Classical Heisenberg spins on the two-sublattice bcc lattice, with J₁ and J₂′

The infinite two-sublattice bcc lattice consists of the integer points (x, y, z) with all three coordinates even (type A) or all odd (type B), with metric R² = x² + y² + z². Each site has a classical unit vector S in three dimensions, and H = Σ J Sᵢ·Sⱼ, counting each pair once, with couplings labelled by symmetry class.

class | R² | example | pairs per site
1 | 3 | (0,0,0) to (1,1,1), A–B | 4
2′ | 4 | (−1,1,1) to (1,1,1), B–B | 3/2

Bound the ground-state energy per site, E₀, for (J₁, J₂′) = (−5, 1), (1, 1), (3, 2) and (−3, 1).

Upper bounds given as decimals are rounded up. Gaps come from the printed bounds.

The Luttinger–Tisza method relaxes |S| = 1 on every site to ⟨|S|²⟩ = 1 on average. The energy is then a quadratic form in Fourier modes, so E₀ ≥ min λ(k), where λ is the lowest eigenvalue of Λ = ½ Σ J e^(ik·r), summed over the separations r from one sublattice to another. Here k·r = ux + vy + wz, and the sublattices are those of (0,0,0) and (1,1,1). The nonzero upper entries are
Λ₁₂ = 4J₁ cos u cos v cos w
Λ₂₂ = J₂′(cos 2u + cos 2v + cos 2w)

Symmetric points of the zone, with some exact eigenvalues, are:
k₁ = (0°, 0°, 0°)
k₂ = (90°, 0°, 0°): 0, J₂′
k₃ = (90°, 90°, 0°): −J₂′, 0
k₄ = (90°, 90°, 90°): −3J₂′, 0

For (−5, 1), in terms of each class's mean C = ⟨Sᵢ·Sⱼ⟩, the energy per site is E = −20C₁ + (3/2)C₂′ ≥ −43/2. A squared sum of the spins a, b, c, … of a cluster is never negative, and averaging it over the cluster's symmetry images constrains these means. Brackets give the classes of its pairs.
On the triangle a (0,0,0), b (−1,1,1), c (1,1,1) [ab, ac in class 1; bc in 2′], ⟨|2a − b − c|²⟩ = 6 − 8C₁ + 2C₂′, so L₁ = 3 − 4C₁ + C₂′ ≥ 0. So E + 37/2 = (3/2)L₁ + 14(1 − C₁) ≥ 0.
In floating point, λ = −18.5562, 0, −1, −3 at the symmetric points. The least found is −18.5562, at k₁. That is weaker than the bound so far. The eigenvector at (0°, 0°, 0°) would need |S|² = (1.07, 0.93) on the sublattices.
Lyons and Kaplan fix ⟨|S|²⟩ on each type of site, so a shift of Λ’s diagonal that sums to zero costs unit spins nothing. Adding 3/2 on A and −3/2 on B lifts the least λ to −37/2, at k₁.
Collinear spins at azimuth k·r + φ on the site at r (one φ for each sublattice), with k = (0°, 0°, 0°), φ = (0°, 0°), all at polar angle 90° (as whenever none is given), have C = (1, 1) and E = −37/2. So E₀ = −37/2. Relative to the size of the upper bound, the gaps were 16% (bonds) and 0 (squares).

For (1, 1), E = 4C₁ + (3/2)C₂′ ≥ −11/2.
On the tetrahedron a (1,1,−1), b (−1,−1,1), c (−1,1,1), d (1,1,1) [ad, bc, cd in 2′; ac, bd in a further class 3′, with R² = 8; ab in a further class 5′, with R² = 12], ⟨|a − 3b − c + 3d|²⟩ = 20 + 6C₂′ − 20C₃′ − 6C₅′, so 10 + 3C₂′ − 10C₃′ − 3C₅′ ≥ 0. On the tetrahedron a (1,1,−1), b (−1,−1,1), c (−1,1,1), d (1,1,1) [ad, bc, cd in 2′; ac, bd in 3′; ab in 5′], ⟨|a + 3b − c − 3d|²⟩ = 20 − 6C₂′ − 20C₃′ + 6C₅′, so 10 − 3C₂′ − 10C₃′ + 3C₅′ ≥ 0. On a (1,1,−1), b (0,0,0), c (1,−1,1), d (−1,1,1), e (1,1,1) [ab, bc, bd, be in 1; ae, ce, de in 2′; ac, ad, cd in 3′], ⟨|a + 4b + c + d + 3e|²⟩ = 28 + 48C₁ + 18C₂′ + 6C₃′, so 14 + 24C₁ + 9C₂′ + 3C₃′ ≥ 0. Adding these three with weights 3, 3 and 20 cancels C₃′ and C₅′ and leaves 340 + 480C₁ + 180C₂′ ≥ 0, or L₂ = 17 + 24C₁ + 9C₂′ ≥ 0. So E + 17/6 = (1/6)L₂ ≥ 0.
Here λ = −2.7720, 0, −1, −3 at the symmetric points. The least found is −3, at k₄. That is weaker than the bound so far. The eigenvector at (90°, 90°, 90°) would need |S|² = (0, 2) on the sublattices.
Adding −1/6 on A and 1/6 on B lifts the least λ to −17/6, at k₁ and k₄.
Collinear spins with k = (0°, 0°, 0°), φ = (0°, 180°) have C = (−1, 1) and E = −5/2. Coplanar spins with k = (−90°, −90°, 90°), φ = (0°, 0°) and polar angles (0°, 131.8°) have C = (−0.66653, −0.11147) and E ≤ −2.8333. So −17/6 ≤ E₀ ≤ −2.8333. The gaps were 94% (bonds) and 0.0012% (squares, at the level of rounding).

For (3, 2), E = 12C₁ + 3C₂′ ≥ −15.
On the sites of L₁, ⟨|2a + b + c|²⟩ = 6 + 8C₁ + 2C₂′, so L₃ = 3 + 4C₁ + C₂′ ≥ 0. So E + 9 = 3L₃ ≥ 0.
Here λ = −9.3693, 0, −2, −6 at the symmetric points. The least found is −9.3693, at k₁. That is weaker than the bound so far. The eigenvector at (0°, 0°, 0°) would need |S|² = (1.24, 0.76) on the sublattices.
Adding 3 on A and −3 on B lifts the least λ to −9, at k₁ and k₄.
Collinear spins with k = (0°, 0°, 0°), φ = (0°, 180°) have C = (−1, 1) and E = −9. So E₀ = −9. The gaps were 67% (bonds) and 0 (squares).

For (−3, 1), E = −12C₁ + (3/2)C₂′ ≥ −27/2. Better, E + 21/2 = (3/2)L₁ + 6(1 − C₁) ≥ 0.
Here λ = −10.5934, 0, −1, −3 at the symmetric points. The least found is −10.5934, at k₁. That is weaker than the bound so far. The eigenvector at (0°, 0°, 0°) would need |S|² = (1.12, 0.88) on the sublattices.
Adding 3/2 on A and −3/2 on B lifts the least λ to −21/2, at k₁.
Collinear spins with k = (0°, 0°, 0°), φ = (0°, 0°) have C = (1, 1) and E = −21/2. So E₀ = −21/2. The gaps were 29% (bonds) and 0 (squares).